Band minimum with Rashba spin–orbit coupling and a Zeeman term, in a square lattice with plane group p4

A spin-½ particle in the infinite plane has H = p² + 0.3 p₁σy − 0.3 p₂σx + 0.05 σz + V, where p₁ and p₂ are the components of −i∇ along ∇x and across it (on the side of ∇y), and

V = 1.5 C₁ − C₂
C₁ = cos 2x + cos 2y
C₂ = cos(2x − y) + cos(x + 2y)

Lengths are in units of a/2π and energies of (2πħ/a)²/2m, for a square of side a. Reciprocal vectors G = (h, j) have integer entries, and |G|² = h² + j². Bound its least energy E₁ over all Bloch vectors.

Bounds are rounded outwards (lower ones down, upper ones up), and squared distances are rounded up. Percentages come from the printed numbers.

Term by term V ≥ −(1.5×2 + 1×2) = −5, and subdividing the cell proves V ≥ v = −3.74. First bound E₀, the least energy of p² + V, whose eigenfunction is positive and so fully symmetric.

function | t = p² | mean square
f₁ = 1 | 0 | 1
f₂ = cos x + cos y | 1 | 1
f₃ = cos 2x + cos 2y | 4 | 1
f₄ = cos(2x + y) + cos(x − 2y) | 5 | 1
f₅ = cos(2x − y) + cos(x + 2y) | 5 | 1
f₆ = cos 2x cos 2y | 8 | 1/4
f₇ = cos(3x + 2y) + cos(2x − 3y) | 13 | 1
f₈ = cos 4x + cos 4y | 16 | 1
f₉ = cos(4x − y) + cos(x + 4y) | 17 | 1

C₁f₁ = f₃
C₂f₁ = f₅
Vf₁ = 1.5 f₃ − f₅
C₁f₃ = f₁ + 2 f₆ + (1/2) f₈
C₂f₃ = (1/2) f₂ + (1/2) f₄ + (1/2) f₇ + (1/2) f₉
Vf₃ = 1.5 f₁ − 0.5 f₂ − 0.5 f₄ + 3 f₆ − 0.5 f₇ + 0.75 f₈ − 0.5 f₉

Orthogonal to f₁ and f₃, p² + V ≥ t + v ≥ 1 − 3.74 = −2.74. So E = −2.786 is a lower bound if the Schur complement of p² + V − E on f₁ and f₃ is nonnegative. Each other function lowers that by at most the product of its couplings over t + v − E, which leaves [[a, b], [b, c]], with
a = 2.786 − 1/4.046 ≥ 2.5388
c = 6.786 − 0.25/0.046 − 0.25/4.046 − 2.25/7.046 − 0.25/12.046 − 0.5625/15.046 − 0.25/16.046 ≥ 0.8963
b = 1.5
As a > 0 and ac ≥ b², E₀ ≥ −2.786. From above, f₁ + u f₃ has energy (3 u + 4 u²)/(1 + u²), and u = −0.33 gives E₀ ≤ −0.499. More functions give −0.74219 ≤ E₀ ≤ −0.74218.

Without V the least energy is min [p² − √(0.09 p² + 0.0025)] = −0.05, so E₁ ≥ −3.7900. Multiplying the minimizing spinor plane wave by that eigenfunction gives E₁ ≤ E₀ − 0.05 ≤ −0.7921. Completing squares, H = (p₁ + 0.15σy)² + (p₂ − 0.15σx)² − 0.045 + 0.05σz + V. A gauge field, even a matrix one, can't bring the kinetic energy below that of the spinor's modulus, so this diamagnetic inequality gives E₁ ≥ E₀ − 0.045 − 0.05 ≥ −0.8372. Or give a share s of p² to the spin terms and the rest to V, and add the two parts' least energies. These rows include the best of s = 0.1, 0.2, …, 0.9:

s | spin part ≥ | lattice part ≥ | E₁ ≥
0.2 | −0.1181 | −0.9019 | −1.0200
0.4 | −0.0674 | −1.1334 | −1.2008

V's symmetries, with the spin turned to match, leave 1/4 of the zone, a triangle with corners Γ = (0, 0), M = (1/2, 1/2) and M′ = (1/2, −1/2). Keep 354 spinor waves, and use H ≥ p² − 0.3 |p| − 3.79 on the rest, with |p| ≥ |G| − max |k|, in a Schur complement at energy 0.5, to get a lower matrix. Cut the domain into cells, and let μ be the lower matrix's least eigenvalue at k, which is at most the lowest band there. For any point c, μ − |k − c|² is concave in k, so its least value at the corners bounds the whole cell. With rounded entries, eight triangles give E₁ ≥ −0.8152:

corners | μ there | c | squared distance to c | least difference
Γ, (1/8, 1/8), (1/4, 0) | −0.8071, −0.7983, −0.7876 | (0.09, 0) | 0.0081, 0.0169, 0.0256 | −0.8152
Γ, (1/4, 0), (1/8, −1/8) | −0.8071, −0.7876, −0.7983 | (0.09, 0) | 0.0081, 0.0256, 0.0169 | −0.8152
(1/8, −1/8), (1/4, 0), (1/4, −1/4) | −0.7983, −0.7876, −0.7641 | (0.17, −0.08) | 0.0041, 0.0128, 0.0353 | −0.8024
(1/8, 1/8), (1/4, 1/4), (1/4, 0) | −0.7983, −0.7641, −0.7876 | (0.17, 0.08) | 0.0041, 0.0353, 0.0128 | −0.8024
(1/4, −1/4), (1/2, 0), M′ | −0.7641, −0.7305, −0.6506 | (0.35, −0.17) | 0.0164, 0.0514, 0.1314 | −0.7820
(1/4, 0), (1/4, 1/4), (1/2, 0) | −0.7876, −0.7641, −0.7305 | (0.26, 0.08) | 0.0065, 0.0290, 0.0640 | −0.7945
(1/4, 0), (1/2, 0), (1/4, −1/4) | −0.7876, −0.7305, −0.7641 | (0.26, −0.08) | 0.0065, 0.0640, 0.0290 | −0.7945
(1/4, 1/4), M, (1/2, 0) | −0.7641, −0.6506, −0.7305 | (0.35, 0.17) | 0.0164, 0.1314, 0.0514 | −0.7820

Ritz's value at Γ gives E₁ ≤ −0.807082. The slack is the distance to the best upper bound, as a share of E₀ − E₁ ≈ 0.0649. Now bisect the worst cell repeatedly, each half keeping its parent's bound if that is better. Here the corner values and distances aren't rounded.

method | E₁ ≥ | slack | time
diamagnetic | −0.8372 | 46% | –
sharing, s = 0.2 | −1.0200 | 328% | –
one triangle | −0.9251 | 182% | 0.2 s
eight triangles | −0.8145 | 11% | 1.9 s
30 triangles | −0.807087 | 0.0077% | 7.4 s

So −0.807087 ≤ E₁ ≤ −0.807082. The spin terms gain between 1.29 and 1.30 times what they do without V. At other couplings:

spin–orbit terms times | E₀ − E₁ | without V | a near-best k
0.5 | [0.0536, 0.0537] | 0.0500 | (0, 0)
1 | [0.0648, 0.0650] | 0.0500 | (0, 0)
1.5 | [0.0868, 0.0870] | 0.0630 | (0.13, 0.09)